Raising a lower bound a few Pauli strings at a time: 10 electrons in 9 orbitals of dimethylamine with its C3–H10 bond stretched to 1.90 Å

Dimethylamine (C₂H₇N, SMILES CNC, with its heavy atoms numbered from the left), with its C3–H10 bond stretched from 1.09 to 1.90 Å. Bond lengths in Å: N–C3 1.45; C3–H8 1.09; C3–H9 1.10. We keep 10 electrons in 9 delocalized RHF/cc-pVDZ orbitals, named by their main parts, and freeze the other 16. Filled in the mean field: 1 = σ(N–C3) + σ(C3–H9) + σ(C3–H8), 2 = σ(N–C3) − σ(C3–H9) − σ(C3–H8) + sp(N), 3 = σ(C3–H9) − σ(C3–H8) − sp(N), 4 = sp(N) + σ(C3–H10), 5 = sp(N) − σ(C3–H10). Empty: 6 = σ*(C3–H10), 7 = σ*(C3–H9) − σ*(N–C3), 8 = σ*(C3–H9) + σ*(N–C3) + σ*(C3–H8), 9 = σ*(C3–H9) + σ*(N–C3) − σ*(C3–H8).

We keep only the states in which each of the orbital pairs (1, 7), (2, 9), (3, 8) and (5, 6) holds one up and one down electron. Orbital 4 stays full. Each electron is then a qubit, which is 0 in the first orbital of its pair and 1 in the second. Qubits 1, 2, 3 and 4 are the pairs' up electrons, and 5, 6, 7 and 8 their down electrons. Leaving out states can only raise the energy, so a lower bound for these qubits is not one for the whole active space. In Pauli strings, with rounded coefficients in millihartree and without its constant or any very small terms, H is defined as the average of this sum and its image under the exchange of qubits 1 ↔ 5, 2 ↔ 6, 3 ↔ 7 and 4 ↔ 8:
85 X1 − 1119 Z1 − 96 X2 − 911 Z2 − 75 X3 − 777 Z3 − 59 X4 − 304 Z4 + 16 X1X2 + 9 X1Z2 + 48 Y1Y2 + 6 Z1X2 − 59 Z1Z2 − 24 X1X3 − 8 X1Z3 + 5 Y1Y3 + 16 Z1X3 − 26 Z1Z3 − 32 X1X4 − 22 X1Z4 + 6 Z1X4 + 72 X1X5 − 4 X1Z5 + 29 Z1Z5 − 77 X1X6 − 21 X1Z6 − 22 Z1X6 − 15 Z1Z6 − 42 X1X7 − 5 X1Z7 + 30 Z1X7 − 2 Z1Z7 − 44 X1X8 − 32 X1Z8 − 6 Z1X8 − 4 Z1Z8 + 45 X2X3 + 13 X2Z3 + 9 Y2Y3 + 13 Z2X3 + 30 X2X4 + 18 X2Z4 + 6 Y2Y4 + 10 Z2X4 + 2 Z2Z4 + 56 X2X6 + 36 X2Z6 + 27 Z2Z6 − 17 X2X7 + 15 X2Z7 − 18 Z2X7 − 4 Z2Z7 + 19 X2X8 + 30 X2Z8 + 14 Z2X8 + 14 Z2Z8 + 25 X3X4 + 15 X3Z4 − 3 Y3Y4 + 6 Z3X4 + 71 X3X7 + 16 Z3Z7 + 37 X3X8 + 18 X3Z8 + 8 Z3X8 + 8 Z3Z8 + 125 X4X8 + 22 X4Z8 + 15 Z4Z8

E₀ is the lowest eigenvalue of this H. Its energy is linear in the moments, the expectation values of Pauli strings. As H is real, we can take the state to be real, so that strings with an odd number of Y's have moment zero. We also average the state over the exchange, so that a string and its image have the same moment. Minimizing ⟨H⟩ over all values of the moments that meet a chosen set of necessary conditions is a semidefinite program, and gives a lower bound (the moment or sum-of-squares hierarchy, or bootstrap).

The conditions that we impose are:
- Box bounds: every moment is within ±1.
- The square O†O has ⟨O†O⟩ ≥ 0 for every real combination O of the operators in a chosen basis, so that their moment matrix ⟨A†B⟩ is positive semidefinite. The basis can hold 1 and any string on one or two qubits, times i if it has an odd number of Y's. Products follow from X² = Y² = Z² = 1, XY = iZ, YZ = iX and ZX = iY. A moment enters the program when it first appears in H or in a condition, so a larger basis can bring new unknowns. So we test a candidate on the known part of its matrix, leaving out the operators whose products with it are new moments.

This H is small enough to diagonalize, so we do that first. To make a trial state, we take the main kets of the exact lowest state, and optimize and round their amplitudes. This trial state, which we don't normalize, gives an upper bound. Its kets give the qubits in order, with Z = 1 on 0 and Z = −1 on 1.
ψ = 200|00000000⟩ − 42|00010001⟩ − 9|00100010⟩ − 6|10001000⟩ − 6|01000100⟩ + 4|01001000⟩ + 4|10000100⟩ − 3|00010000⟩ − 3|00010010⟩ − 3|00000001⟩ − 3|00100001⟩ − 2|01100000⟩ − 2|01010000⟩ + 2|00101000⟩ + 2|00011000⟩ + 2|10000010⟩ − 2|00000110⟩ + 2|10000001⟩ − 2|00000101⟩ + 2|00110011⟩ + |11000000⟩ + |10100000⟩ + |00100100⟩ + |00001100⟩ + |01000010⟩ + |00001010⟩ + |10010001⟩ + |00011001⟩ + |10011001⟩ + |01010101⟩
Its energy is U ≈ −3146.947, and its correlation energy, counted from its first ket, is 37. By the gap we mean U minus the lower bound, and by a gain or loss a rise or fall of the lower bound. We also use E₀ to judge our progress and decide when to stop.

We start with these operators in the basis:
Basis: 1
The bound is then −4873.

At each step we look for single operators or small groups that would rule out the current minimizer, and shortlist them, mainly by cheap estimates that use ψ. We try each candidate by solving again, and keep the one that raises the bound most per operator. Those that we show or work through are picked afterwards: the winner, and a sample that favours large gains and violations. Choices are made before rounding, and ties or very near ties are broken arbitrarily. Gains, losses and computed bounds follow from the rounded gaps, so a very small gain or loss shows as zero. Moments, matrix entries, weights and other diagnostics are each rounded from unrounded values, so they can disagree in the last digits, or show as zero when small. Numbers are computed in floating point unless they are called proved. Proved bounds are rounded outwards, and the windows between them come from the printed numbers, as do percentages. By the minimizer we mean the optimal moments, taken near their analytic centre if they aren't unique.

In tables, O combines the new operators, and perhaps some already in the basis, so that its square has a negative average at the minimizer.

Steps 1 to 5, showing only what we keep:
step | gap | add | O | ⟨O†O⟩ | in ψ | gain
1 | 1726 | X2, X4, X5 | X2 + X4 − X5 − 1 | −8.0 | 3.9 | 223
2 | 1503 | X3 | X3 + X4 − 1 | −2.7 | 3.1 | 147
3 | 1356 | Z8 | X2 + Z8 − 1 | −3.0 | 1.2 | 138
4 | 1218 | Z4 | X2 + Z4 − X5 | −3.0 | 2.9 | 108
5 | 1110 | X8 | X2 − X5 + X8 | −3.0 | 2.9 | 96

The dual solution is a certificate: it writes ⟨H⟩ as the bound plus nonnegative terms, such as weighted squares. A term's slack is its value in ψ, so the slacks add up to the gap and show where the bound, or ψ, falls short. In a tight certificate, an operator's square can therefore have a large weight only if the operator nearly annihilates ψ. A certificate's split into squares isn't unique, so squares that we quote in different places can come from different splits.

Step 6. The gap is 1014. We try 29 candidates, and show 10.
The off-diagonal moments that lower the minimizer's energy most, relative to ψ, are ⟨X2⟩ = 0.99 (0.00 in ψ; coefficient −96 in ⟨H⟩, counting every term with this moment), ⟨X4X8⟩ = −1.00 (−0.40 in ψ; coefficient 125 in ⟨H⟩), ⟨X1X5⟩ = −1 (−0.06 in ψ; coefficient 72 in ⟨H⟩) and ⟨X3X7⟩ = −1 (−0.09 in ψ; coefficient 71 in ⟨H⟩).
add | O | ⟨O†O⟩ | in ψ | gain
X1 | X1 − X3 + X5 | −2.9 | 2.8 | 29
Z2 | Z2 + Z4 − 1 | −3.0 | 1.0 | 108
Z2, Z5, Z6 | Z2 + X4 − Z5 + Z6 | −8.0 | 2.0 | 296
Z6 | Z4 + Z6 − 1 | −3.0 | 1.0 | 81
Z1X3 | Z1X3 − 0.9 X3 + 0.9 | −2.2 | 0.83 | 25
X2Z7 | X2 − X2Z7 − 1 | −3.0 | 1.0 | 26
X3Z5 | X3Z5 − 0.9 X3 + 0.9 | −2.2 | 0.83 | 45
X4X8 | Z4 − X4X8 − 1.4 | −1.6 | 0.28 | 78
iX4Y8 | Z8 + 0.7 iX4Y8 − 0.7 | −0.82 | 0.14 | 76
Z4X8 | X8 + 0.7 X4 − 0.7 Z4X8 | −0.82 | 0.14 | 72
We keep Z2. To see why Z2 and the constant go together, note that Z2|00000000⟩ = |00000000⟩. So this ket of ψ is annihilated by Z2 − 1. Its square averages to 0.006 in ψ, against 1.0 for Z2 alone. The new certificate has Z2 in the square of Z2 + 0.04 X2 + 0.015 X3 − 1.02 + …, with weight 446, and its cross terms with Z2 supply all of the coefficient 13 of ⟨Z2X3⟩ in ⟨H⟩.

Step 7. The gap is 906. We try 29 candidates, and show 10.
The minimizer has ⟨Z2Z6⟩ = −1 (1.00 in ψ) and ⟨Z2⟩ = 1.00. For O = Z2 − Z2Z6 − 1,
⟨O†O⟩ = 3 − 4⟨Z2⟩ + 2⟨Z2Z6⟩ = 3.00 − 4.00 − 2.00 = −3.00, against 1.0 in ψ.
Adding Z2Z6 would bring in 4 new moments, and constrain ⟨Z2Z6⟩, whose box-bound term has slack 54. It gains 54.
Other candidates:
add | O | ⟨O†O⟩ | in ψ | gain
iY2, X2Z6 | X2 + iY2 − X2Z6 | −3.0 | 1.0 | 136
Z3 | Z3 + Z8 − 1 | −3.0 | 1.0 | 60
Z6 | Z2 + Z6 − 1 | −3.0 | 1.0 | 100
Z7 | Z2 − Z4 − Z7 | −3.0 | 1.0 | 50
iY8 | X8 + 0.7 X4 + 0.7 iY8 | −0.80 | 0.14 | 84
Y1Y2 | Z2 − Y1Y2 − 1.4 | −1.6 | 1.1 | 47
iY2X6 | iY2X6 + 0.9 Z2 − 0.7 X2 − 0.6 X3 | −1.6 | 2.5 | 81
iZ2Y8 | X8 + 0.7 X4 + 0.7 iZ2Y8 | −0.80 | 0.14 | 77
X4X8 | Z4 − X4X8 − 1.4 | −1.6 | 0.28 | 72
We keep Z6. Note that Z6|00000000⟩ = |00000000⟩. So this ket of ψ is annihilated by Z6 − 1. Its square averages to 0.006 in ψ, against 1.0 for Z6 alone. The new certificate has Z6 in the square of Z6 − 0.12 X8 + 0.07 X2 − 1 + …, with weight 242, and its cross terms with Z6 supply all of the coefficient 36 of ⟨X2Z6⟩ in ⟨H⟩.

Step 8. The gap is 806. We try 29 candidates, and show 10.
Terms with most slack, taking at most one from each block: the square of X5 − 0.97 X4 − 0.95 X2 + 1.39 + … with weight 31 has 120; 72(1 + ⟨X1X5⟩) has 68; 71(1 + ⟨X3X7⟩) has 65.
The minimizer has ⟨X2X6⟩ = −1 (−0.06 in ψ; coefficient 56 in ⟨H⟩) and ⟨Z2⟩ = 0.99. For O = Z2 − X2X6 − 1.4,
⟨O†O⟩ = 3.96 − 2.8⟨Z2⟩ + 2.8⟨X2X6⟩ = 3.96 − 2.77 − 2.80 = −1.61, against 1.0 in ψ.
Adding X2X6 would bring in 4 new moments, and constrain ⟨X2X6⟩, whose box-bound term has slack 53. It gains 54.
Other candidates:
add | O | ⟨O†O⟩ | in ψ | gain
Z3 | Z3 − Z6 + Z8 | −3.0 | 1.0 | 70
Z5 | X3 − Z4 + Z5 | −2.8 | 1.2 | 88
X7 | X3 + X7 − 1 | −2.6 | 2.8 | 38
Z7 | Z2 − Z4 − Z7 | −3.0 | 1.0 | 49
iY8 | X8 + 0.7 X4 + 0.7 iY8 | −0.79 | 0.14 | 80
Y1Y2 | Z2 − Y1Y2 − 1.4 | −1.6 | 1.1 | 45
iZ1Y8 | iZ1Y8 − 0.9 Z8 + 0.8 X8 + 0.7 X3 | −2.1 | 1.5 | 10
X3Z5 | X3 − X3Z5 − 1 | −2.8 | 1.0 | 51
X4Z8 | X4 + 0.7 X8 − 0.7 X4Z8 | −0.79 | 0.14 | 62
We keep Z5. Note that Z5|00000000⟩ = |00000000⟩. So this ket of ψ is annihilated by Z5 − 1. Its square averages to 0.006 in ψ, against 1.0 for Z5 alone. The new certificate has Z5 in the square of Z5 − 0.05 Z6 + 0.03 X3 − 0.95 + …, with weight 591, and its cross terms with Z5 supply all of the coefficient 30 of ⟨Z1X7⟩ in ⟨H⟩.

Step 9. The gap is 718. We try 29 candidates, and show 11.
Off the diagonal, the energy is lowered most by ⟨X4X8⟩ = −0.99 (−0.40 in ψ; coefficient 125 in ⟨H⟩), ⟨X1X5⟩ = −1 (−0.06 in ψ; coefficient 72 in ⟨H⟩) and ⟨X3X7⟩ = −1 (−0.09 in ψ; coefficient 71 in ⟨H⟩).
The minimizer has ⟨X2X6⟩ = −1 (−0.06 in ψ; coefficient 56 in ⟨H⟩) and ⟨Z1Z6⟩ = 1.00. For O = Z2 − 0.7 Z5 + 0.7 iY2X6,
⟨O†O⟩ = 1.98 − 1.4⟨Z1Z6⟩ + 1.4⟨X2X6⟩ = 1.98 − 1.40 − 1.40 = −0.82, against 0.50 in ψ.
Adding iY2X6 would bring in the new moment ⟨Y2Y6⟩, and constrain ⟨X2X6⟩, whose box-bound term has slack 53. It gains 53.
Other candidates:
add | O | ⟨O†O⟩ | in ψ | gain
iY1, iY2 | iY2 + 0.7 iY1 + 0.7 X2 | −0.82 | 0.57 | 92
Z1 | Z1 + Z5 − 1 | −3.0 | 1.0 | 88
Z3 | Z3 − Z6 + Z8 | −3.0 | 1.0 | 52
X1X5 | Z5 − X1X5 − 1.4 | −1.6 | 1.0 | 70
Z1Z5 | Z5 − Z1Z5 − 1 | −3.0 | 1.0 | 58
Z1Z8, Z5Z8 | Z8 − Z1Z8 − Z5Z8 | −3.0 | 1.0 | 58
X4X8 | Z4 − X4X8 − 1.4 | −1.6 | 0.28 | 69
iX4Y8 | Z8 − 0.7 Z6 + 0.7 iX4Y8 | −0.81 | 0.14 | 67
iZ5Y8 | X8 + 0.7 X4 + 0.7 iZ5Y8 | −0.80 | 0.14 | 74
iZ6Y8 | X8 + 0.7 X4 + 0.7 iZ6Y8 | −0.81 | 0.14 | 86
We keep Z1. Note that Z1|00000000⟩ = |00000000⟩. So this ket of ψ is annihilated by Z1 − 1. Its square averages to 0.006 in ψ, against 1.0 for Z1 alone. The new certificate has Z1 in the square of Z1 + 0.25 Z2 + 0.04 X3 − 1.25 + …, with weight 228, and its cross terms with Z1 supply all of the coefficient 16 of ⟨Z1X3⟩ in ⟨H⟩.

Step 10. The gap is 630. We try 29 candidates, and show 10.
(a) The minimizer has ⟨X4X8⟩ = −0.99 (−0.40 in ψ; coefficient 125 in ⟨H⟩) and ⟨Z4⟩ = 1.00. For O = X8 + 0.7 X4 + 0.7 iY8,
⟨O†O⟩ = 1.98 + 1.4⟨X4X8⟩ − 1.4⟨Z4⟩ = 1.98 − 1.39 − 1.40 = −0.81, against 0.14 in ψ.
Adding iY8 gains 91.
(b) The minimizer has ⟨Z1Z4⟩ = 1.00. For O = X8 + 0.7 X4 + 0.7 iZ5Y8,
⟨O†O⟩ = 1.98 + 1.4⟨X4X8⟩ − 1.4⟨Z1Z4⟩ = 1.98 − 1.39 − 1.40 = −0.81, against 0.14 in ψ.
Adding iZ5Y8 would bring in the new moment ⟨Y1Y4⟩. It gains 78.
Gains from other candidates: iY1 and Z1X5 → 68; Z3 → 48; Z7 → 52; iX1Y2 and iX1Y3 → 76; iX1Y5 → 69; X4Z8 → 64; iY5Z7 → 29; iZ6Y8 → 86.
We keep iY8. Note that iY8|00000000⟩ = −X8|00000000⟩. So this ket of ψ is annihilated by iY8 + X8. Its square averages to 0.17 in ψ, against 1.0 for iY8 alone. The new certificate has iY8 in the square of X8 + 0.83 iY8 + 0.51 X4 + 0.15 X3 + …, with weight 123.

Step 11. The gap is 539. We try 29 candidates, and show 9.
Terms with most slack: the square of X5 − X2 − 0.55 X3 + 1.17 + … with weight 41 has 95; 72(1 + ⟨X1X5⟩) has 68.
(a) The minimizer has ⟨X1X2⟩ = −1 (0.01 in ψ; coefficient 16 in ⟨H⟩), ⟨Y1Y2⟩ = −1 (−0.01 in ψ; coefficient 48 in ⟨H⟩) and ⟨Z1Z2⟩ = 1.00. For O = Z1 − Z2 + iY1X2,
⟨O†O⟩ = 3 − 2⟨Z1Z2⟩ + 2⟨X1X2⟩ + 2⟨Y1Y2⟩ = 3.00 − 2.00 − 2.00 − 2.00 = −3.00, against 1.0 in ψ.
Adding iY1X2 would bring in the new moment ⟨Y1X2Y8⟩, and constrain ⟨Y1Y2⟩ and ⟨X1X2⟩, whose box-bound terms have slack 47 + 16 = 63. It gains 62.
(b) The minimizer has ⟨X1X5⟩ = −1 (−0.06 in ψ; coefficient 72 in ⟨H⟩) and ⟨Z1Z6⟩ = 1.00. For O = Z5 − 0.7 Z2 + 0.7 iX1Y5,
⟨O†O⟩ = 1.98 − 1.4⟨Z1Z6⟩ + 1.4⟨X1X5⟩ = 1.98 − 1.40 − 1.40 = −0.82, against 0.50 in ψ.
Adding iX1Y5 would bring in the new moments ⟨Y1Y5⟩ and ⟨Y1Y4X5⟩, and constrain ⟨X1X5⟩, whose box-bound term has slack 68. It gains 70.
Gains from other candidates: Z3 → 48; Z7 → 51; X1X2 and Z1Z2 → 64; X1X5 → 69; iY1X5 → 69; iZ3Y5 → 7; iY5X6 → 63.
We keep iX1Y5. The new certificate has iX1Y5 in the square of Z5 + 0.11 Z2 + 0.07 iX1Y5 − 1.15 + …, with weight 515, and its cross terms with iX1Y5 supply all of the coefficient 72 of ⟨X1X5⟩ in ⟨H⟩.

Step 12. The gap is 469. We try 29 candidates, and show 14.
(a) The minimizer has ⟨X1X3⟩ = 1 (0.01 in ψ; coefficient −24 in ⟨H⟩) and ⟨Z1Z6⟩ = 1.00. For O = Z1 − 0.7 Z6 − 0.7 iY1X3,
⟨O†O⟩ = 1.98 − 1.4⟨Z1Z6⟩ − 1.4⟨X1X3⟩ = 1.98 − 1.40 − 1.40 = −0.82, against 0.58 in ψ.
Adding iY1X3 would bring in the new moment ⟨Y1X3Y8⟩, and constrain ⟨X1X3⟩, whose box-bound term has slack 24. It gains 23.
(b) The minimizer has ⟨X1X2⟩ = −1 (0.01 in ψ; coefficient 16 in ⟨H⟩), ⟨Y1Y2⟩ = −1 (−0.01 in ψ; coefficient 48 in ⟨H⟩) and ⟨Z1Z2⟩ = 0.99. For O = Z5 − Z6 − iX5Y6,
⟨O†O⟩ = 3 − 2⟨Z1Z2⟩ + 2⟨Y1Y2⟩ + 2⟨X1X2⟩ = 3.00 − 1.98 − 2.00 − 2.00 = −2.98, against 1.0 in ψ.
Adding iX5Y6 would bring in the new moment ⟨X1Y2Y4⟩, and constrain ⟨Y1Y2⟩ and ⟨X1X2⟩, whose box-bound terms have slack 47 + 16 = 63. It gains 63.
Gains from other candidates: Z3 → 47; Z7 → 50; iX1Y2 → 60; iY1X2 → 61; iZ1Y2 → 47; X1X5 → 1; X2X6 → 54; iX2Y6 → 54; iY2X6 → 54; iY2Z6 → 48; iY5X6 → 63; iY5Z7 → 34.
We keep iX5Y6. The new certificate has iX5Y6 in the square of Z5 − 0.33 Z6 − 0.05 iX5Y6 − 0.77 + …, with weight 496, and its cross terms with iX5Y6 supply all of the coefficient 48 of ⟨Y1Y2⟩ in ⟨H⟩.

Step 13. The gap is 406. We try 29 candidates, and show 12.
(a) The minimizer has ⟨X2X6⟩ = −1 (−0.06 in ψ; coefficient 56 in ⟨H⟩) and ⟨Z2⟩ = 1.00. For O = Z2 − X2X6 − 1.4,
⟨O†O⟩ = 3.96 − 2.8⟨Z2⟩ + 2.8⟨X2X6⟩ = 3.96 − 2.80 − 2.80 = −1.64, against 1.0 in ψ.
Adding X2X6 would bring in 6 new moments, and constrain ⟨X2X6⟩, whose box-bound term has slack 53. It gains 54.
(b) The minimizer has ⟨X1X6⟩ = 0.71 (0.04 in ψ; coefficient −77 in ⟨H⟩), ⟨X1X8⟩ = 0.64 (0.02 in ψ; coefficient −44 in ⟨H⟩), ⟨Z1⟩ = 1.00 and ⟨X2X4⟩ = −0.08. For O = X5 + 0.7 iY5 − 0.5 X2 − 0.5 X4,
⟨O†O⟩ = 1.99 − 1.4⟨Z1⟩ − ⟨X1X6⟩ − ⟨X1X8⟩ + 0.5⟨X2X4⟩ = 1.99 − 1.40 − 0.71 − 0.64 − 0.04 = −0.80, against 0.53 in ψ.
Adding iY5 would bring in the new moment ⟨Y1Y4⟩. It gains 51.
Gains from other candidates: iY2 → 48; iY3 and X3Z7 → 51; Z3 → 47; Z7 → 50; iZ1Y2 → 46; X1X3 → 22; iY2Z7 → 19; Z3X8 → 26; iY5X6 → 15; iY5Z6 → 51.
We keep X2X6.

Step 14. The gap is 352. We try 30 candidates, and show 8.
Terms with most slack: the square of X5 − X2 − 0.55 X3 + 1.14 + … with weight 41 has 95; 71(1 + ⟨X3X7⟩) has 65; 16(1 + ⟨Z3Z7⟩) has 32.
(a) The minimizer has ⟨X1X6⟩ = 0.71 (0.04 in ψ; coefficient −77 in ⟨H⟩), ⟨X1X8⟩ = 0.64 (0.02 in ψ; coefficient −44 in ⟨H⟩), ⟨Z1⟩ = 1.00 and ⟨X2X4⟩ = −0.07. For O = X5 + 0.7 iY5 − 0.5 X2 − 0.5 X4,
⟨O†O⟩ = 1.99 − 1.4⟨Z1⟩ − ⟨X1X6⟩ − ⟨X1X8⟩ + 0.5⟨X2X4⟩ = 1.99 − 1.40 − 0.71 − 0.64 − 0.04 = −0.80, against 0.53 in ψ.
Adding iY5 would bring in the new moment ⟨Y1Y4⟩. It gains 51.
(b) The minimizer has ⟨Z2Z6⟩ = 0.99. For O = X2 + 0.8 iY2Z6 − 0.6 X5,
⟨O†O⟩ = 2 − 1.6⟨Z2Z6⟩ − 1.2⟨X1X6⟩ = 2.00 − 1.58 − 0.85 = −0.43, against 0.36 in ψ.
Adding iY2Z6 would bring in the new moments ⟨Z2Y4Y6⟩ and ⟨X1Y2Y5Z6⟩. It gains 47.
Gains from other candidates: iY2 → 47; Z3 → 47; Z7 → 50; iZ1Y5 → 47; iY2X4 and iY2Z7 → 24; X2Z7 → 26.
We keep iY5.

Steps 15 to 24, showing only what we keep:
step | gap | add | O | ⟨O†O⟩ | in ψ | gain
15 | 301 | Z7 | Z7 + 0.9 X4 + 0.7 X2 + 0.5 X8 | −2.9 | 2.1 | 51
16 | 249.5 | iX3Y7 | Z7 + 0.7 iX3Y7 − 0.7 | −0.82 | 0.46 | 67.9
17 | 181.6 | Z3 | Z3 + Z7 − 1 | −3.0 | 1.0 | 50.4
18 | 131.2 | iY2 | X2 + 0.7 iY2 + 0.7 X3 | −0.81 | 0.56 | 41.8
19 | 89.4 | X7 | X2 + 0.7 iY2 − 0.7 X7 | −0.81 | 0.57 | 44.0
20 | 45.4 | iY3 | iY3 + 0.7 iY2 + 0.7 X3 | −0.81 | 0.61 | 15.7
21 | 29.74 | iY4 | iY4 + 0.6 iY2 − 0.6 iY3 + 0.5 X4 | −1.3 | 1.1 | 9.47
22 | 20.27 | iY1 | iY3 + 0.7 iY1 + 0.7 X3 | −0.81 | 0.57 | 5.80
23 | 14.47 | iY4X8 | Z4 + Z8 + 0.8 iY4X8 − 1.5 | −0.80 | 0.11 | 5.02
24 | 9.45 | X1 | X1 + iY1 + X2 + iY2 | −0.22 | 0.003 | 4.92

At step 1 we also tried adding many operators at once and pruning them, but got no better small group. With 26 operators added, the bound is −3151.48 and the gap is 4.53. We stop here to keep the program small.

The sum-of-squares certificate for the conditions that we chose, rounded to rational numbers and verified in exact arithmetic, proves E₀ ≥ −3151.48. These are some of its main squares:
weight | operator | slack
516 | X5 + 0.99 iY5 − 0.07 X2 + 0.07 + … | 0.49
363 | X3 + 0.99 iY3 + 0.09 X7 − 0.06 + … | 0.28
200 | iY2 + X2 + 0.11 iY1 − 0.22 + … | 1.75
161 | Z2 − 0.34 Z1 − 0.21 Z5 − 0.55 + … | 0.56
103 | X4 + 0.9 iY4 + 0.48 X8 − 0.59 + … | 0.20
93 | Z6 + 0.34 Z1 + 0.32 Z5 − 1.61 + … | 0.87

With the trial state, we have proved −3151.48 ≤ E₀ ≤ −3146.94, a window of 4.54, or 12% of ψ's correlation energy. Our earlier diagonalization gave E₀ ≈ −3147.58, so the lower bound is off by 3.90 and the upper by 0.64.